Which solvable potential comes closest to the Haken exciton potential in five dimensions?

In the continuum in five dimensions, H = −½∇² + V(r) in atomic units, with V(r) = −(1 + 0.25(e^(−0.5r) + e^(−r)))/r. With n radial nodes, bound the levels (n = 0, ℓ = 0), (n = 0, ℓ = 1), (n = 1, ℓ = 0) and (n = 1, ℓ = 1) by pointwise comparison with solvable potentials. Errors, in brackets, are relative to the binding energy.

Bounds are rounded outwards (lower ones down, upper ones up). Errors and the gap come from the printed numbers.

Let U be V plus the centrifugal term. If U − W ≥ c everywhere, min–max puts each level above c plus W's level, and U − W ≤ c puts it below. Each c is proved in interval arithmetic, for rounded parameters. Only some of the forms tried are listed. On each side the last is the best, leaving aside any that barely improves on a simpler one. Errors are measured from the middle of the node count's interval.

For n = 0, ℓ = 0, U = −(1 + 0.25(e^(−0.5r) + e^(−r)))/r + 1/r², and a validated node count gives −0.14559 < E < −0.14558.
- The Kratzer form, W = ½[s(s − 1)/r² − b/r], has the level ½[−b²/(2n + 2s)²]. With s = 1.75 and b = 1.9: W = 0.65625/r² − 0.95/r and U − W ≥ −0.00213, tightest at r ≈ 2.2 and 13. Adding ½[−(1.9/3.5)²] ≈ −0.14735 gives E ≥ −0.1495 (2.7%).
- The Eckart form, W = ½[s(s − 1)α²/sinh²(αr) − bα coth(αr)], has the level ½[−b²/(2n + 2s)² − α²(n + s)²] if b > 2α(n + s)². With α = 0.11, s = 1.87 and b = 2.22: W = 0.009842745/sinh²(0.11r) − 0.1221 coth(0.11r) and U − W ≥ 0.05005, tightest at r ≈ 4.9. Adding ½[−(2.22/3.74)² − 0.2057²] ≈ −0.19733 gives E ≥ −0.1473 (1.2%).
- The oscillator form, W = ½[s(s − 1)/r² + b²r²], has the level ½[b(4n + 2s + 1)]. With s = 2 and b = 0.0705: W = 1/r² + 0.002485125r² and U − W ≤ −0.2582, tightest at r ≈ 6.0. Adding ½[0.0705·5] ≈ 0.1763 gives E ≤ −0.081 (44%).
- Coulomb, with s = 2 and b = 2.31: W = 1/r² − 1.155/r and U − W ≤ 0.02972, tightest at r ≈ 3.5. Adding ½[−(2.31/4)²] ≈ −0.16675 gives E ≤ −0.1370 (5.9%).
- From above, the search found no gain from moving s away from 2 in the Coulomb and oscillator forms.
The gap is 7.1%. This is how far the two best curves lie from U:
r | 1.2 | 2.3 | 3.9 | 6.3 | 9.2
probability inside r | 2% | 15% | 49% | 85% | 98%
Eckart, below | 0.0027 | 0.0012 | 0.0004 | 0.0007 | 0.0052
Coulomb, above | 0.0776 | 0.0076 | 0.0004 | 0.0069 | 0.0131

For n = 0, ℓ = 1, U = −(1 + 0.25(e^(−0.5r) + e^(−r)))/r + 3/r², and a validated node count gives −0.056740 < E < −0.056739.
- Kratzer, with s = 2.84 and b = 1.86: W = 2.6128/r² − 0.93/r and U − W ≥ −0.00331, tightest at r ≈ 9.2. Adding ½[−(1.86/5.68)²] ≈ −0.053617 gives E ≥ −0.05693 (0.34%).
- Oscillator, with s = 3 and b = 0.023: W = 3/r² + 0.0002645r² and U − W ≤ −0.12135, tightest at r ≈ 12. Adding ½[0.023·7] ≈ 0.08050 gives E ≤ −0.0408 (28%).
- Coulomb, with s = 3 and b = 2.03: W = 3/r² − 1.015/r and U − W ≤ 0.001355, tightest at r ≈ 9.1. Adding ½[−(2.03/6)²] ≈ −0.0572347 gives E ≤ −0.05587 (1.5%).

For n = 1, ℓ = 0, U = −(1 + 0.25(e^(−0.5r) + e^(−r)))/r + 1/r², and a validated node count gives −0.060535 < E < −0.060534.
- Kratzer, with s = 1.76 and b = 1.92: W = 0.6688/r² − 0.96/r and U − W ≥ −0.00122, tightest at r ≈ 16. Adding ½[−(1.92/5.52)²] ≈ −0.06049 gives E ≥ −0.0618 (2.1%).
- Eckart, with α = 0.024, s = 1.79 and b = 1.97: W = 0.0004072608/sinh²(0.024r) − 0.02364 coth(0.024r) and U − W ≥ 0.003119, tightest at r ≈ 1.8 and 12. Adding ½[−(1.97/5.58)² − 0.06696²] ≈ −0.064563 gives E ≥ −0.06145 (1.5%).
- Oscillator, with s = 2 and b = 0.0111: W = 1/r² + 0.000061605r² and U − W ≤ −0.07464, tightest at r ≈ 20. Adding ½[0.0111·9] ≈ 0.04995 gives E ≤ −0.0246 (59%).
- Coulomb, with s = 2 and b = 2.03: W = 1/r² − 1.015/r and U − W ≤ 0.00136, tightest at r ≈ 9.1. Adding ½[−(2.03/6)²] ≈ −0.05723 gives E ≤ −0.0558 (7.8%).

For n = 1, ℓ = 1, U = −(1 + 0.25(e^(−0.5r) + e^(−r)))/r + 3/r², and a validated node count gives −0.031780 < E < −0.031779.
- Kratzer, with s = 2.86 and b = 1.91: W = 2.6598/r² − 0.955/r and U − W ≥ −0.001498, tightest at r ≈ 15. Adding ½[−(1.91/7.72)²] ≈ −0.030606 gives E ≥ −0.03211 (1.0%).
- Oscillator, with s = 3 and b = 0.00594: W = 3/r² + 0.0000176418r² and U − W ≤ −0.04919, tightest at r ≈ 30. Adding ½[0.00594·11] ≈ 0.03267 gives E ≤ −0.0165 (48%).
- Coulomb, with s = 3 and b = 2: W = 3/r² − 1/r and U − W ≤ 0, tightest at r = ∞. Adding ½[−(2/8)²] ≈ −0.031250 gives E ≤ −0.03125 (1.7%).

By these comparisons, the step from (n = 1, ℓ = 0) up to (n = 0, ℓ = 1) is between −0.0012 and 0.0056, which leaves their order open.